Casimir inequalities for a spin-½ Heisenberg strip with five sites, one triangle and one pentagon per cell

Each cell n ∈ ℤ has spins aₙ, bₙ, cₙ, dₙ and fₙ of length ½ (ħ = 1), and

H = Σₙ [aₙ·bₙ + fₙ·aₙ₊₁ + 2 (aₙ·cₙ + cₙ·aₙ₊₁ + bₙ·dₙ + dₙ·fₙ + bₙ·fₙ)].

Bound the ground-state energy per cell, e, in exact rationals by adding angular momenta.

Bounds and percentage ranges are rounded outwards (lower ends down, upper ends up), but a fraction's decimal after ≈ is rounded to the nearest. The gap and percentages come from the printed bounds.

Averaged over n, let x = ⟨aₙ·bₙ + fₙ·aₙ₊₁⟩/2, y = ⟨aₙ·cₙ + cₙ·aₙ₊₁⟩/2, z = ⟨bₙ·dₙ + dₙ·fₙ⟩/2 and u = ⟨bₙ·fₙ⟩, so that e = 2x + 4y + 4z + 2u. A block here is two groups of spins, with one coupling inside each and one between them. The pairs in a group of total length A add up to [A(A + 1) − Σs(s + 1)]/2, and groups of lengths A ≥ B have a scalar product in [−B(A + 1), AB]. A block's lowest level, averaged over its images under the lattice's symmetries, is a linear inequality on the means, and a linear program combines these.

Single bonds give x ≥ −3/4, y ≥ −3/4, z ≥ −3/4 and u ≥ −3/4, so e ≥ −3/2 − 3 − 3 − 3/2 = −9.

Blocks of three spins:
- a₂·(f₁ + b₂) ≥ −½×(1 + 1), so x ≥ −1/2 (the last optimum had −3/4).
- c₁·(a₁ + a₂) ≥ −½×(1 + 1), so y ≥ −1/2 (was −3/4).
- (b₁ + d₁ + f₁)² ≥ 3/4 (spin ½ or more) puts its three pairs' sum at or above (3/4 − 3×3/4)/2, so 2z + u ≥ −3/4 (was −9/4).
Then e = 2x + 4y + 2(2z + u) ≥ −1 − 2 − 3/2 = −9/2 = −4.5. An optimal point is x = −1/2, y = −1/2, z = −1/8, u = −1/2.

Blocks of four spins:
- a₂·(c₁ + f₁ + c₂) ≥ −½×(3/2 + 1), so x + 2y ≥ −5/4 (was −3/2).
Then e = 2(x + 2y) + 2(2z + u) ≥ −5/2 − 3/2 = −4. An optimal point is x = −5/12, y = −5/12, z = −1/2, u = 1/4. Such blocks of five or six gain nothing in x, y, z and u alone.

All two-group blocks of up to six among seven consecutive spins (ordered a₁, b₁, c₁, d₁, f₁, a₂, …), with 19 unknowns, stay at −4.

From above, take products of blocks in which two groups at full length are coupled to their least total spin. The projection theorem gives the moments, and a bond between blocks has their product. Periods of 1 and 2 cells were searched.
- Single spins, repeated every cell: point a₁, d₁ up and b₁, c₁, f₁ down. Then x = −1/4, y = −1/4, z = −1/4 and u = 1/4, so e ≤ −2.
- Pairs, repeated every cell: couple a₁ with c₁ to a singlet, so that ⟨a₁·c₁⟩ = −3/4; likewise d₁ with f₁; point b₁ up. Then x = 0, y = (−3/4 + 0)/2 = −3/8, z = (−3/4 + 0)/2 = −3/8 and u = 0, so e ≤ −3.
- Up to five spins, repeated every cell: couple b₁ + c₁ (spin 1) with a₁ to total spin ½, pointing up, so that, for example, ⟨a₁·b₁⟩ = −1/2, ⟨bᶻ₁⟩ = 1/3 and ⟨aᶻ₁⟩ = −1/6; couple d₁ with f₁ to a singlet, so that ⟨d₁·f₁⟩ = −3/4. Then x = (−1/2 + 0)/2 = −1/4, y = (−1/2 − 1/18)/2 = −5/18, z = (−3/4 + 0)/2 = −3/8 and u = 0, so e ≤ −28/9 ≈ −3.1111.

Numerically, locally translation-invariant density matrices on 11 spins certify e ≥ −3.654 (0.7 s for the best cluster tried), and a matrix-product state of bond dimension 32 certifies e ≤ −3.609 (0.9 s). The gap between the rational bounds −4 and −28/9 is 0.889, about 25% of |e| ≈ 3.609. By the numerical bounds, the rational lower bound's own error is 38 to 44% of that gap.

The matrix-product state has x = −0.2550, y = −0.4038, z = −0.4874 and u = 0.2326 (uncertified). Its excess over −4 is the sum of each inequality's slack times its multiplier:

inequality | slack | multiplier | product
x + 2y ≥ −5/4 | 0.1874 | 2 | 0.3748
2z + u ≥ −3/4 | 0.0078 | 2 | 0.0156

These products, from the rounded means, add up to 0.3904.

With coupling J on the y, z and u bonds, e = 2x + 2Jy + 2Jz + Ju. Other blocks then matter too:
- a₂·(f₁ + b₂ + c₂) ≥ −½×(3/2 + 1), so 2x + y ≥ −5/4.
- a₂·(c₁ + f₁ + b₂ + c₂) ≥ −½×(2 + 1), so x + y ≥ −3/4.

J | optimal x, y, z, u | e ≥
0 to 1 | −1/2, −1/4, −1/8, −1/2 | −1 − (5/4)J
1 to 4 | −1/4, −1/2, 0, −3/4 | −1/2 − (7/4)J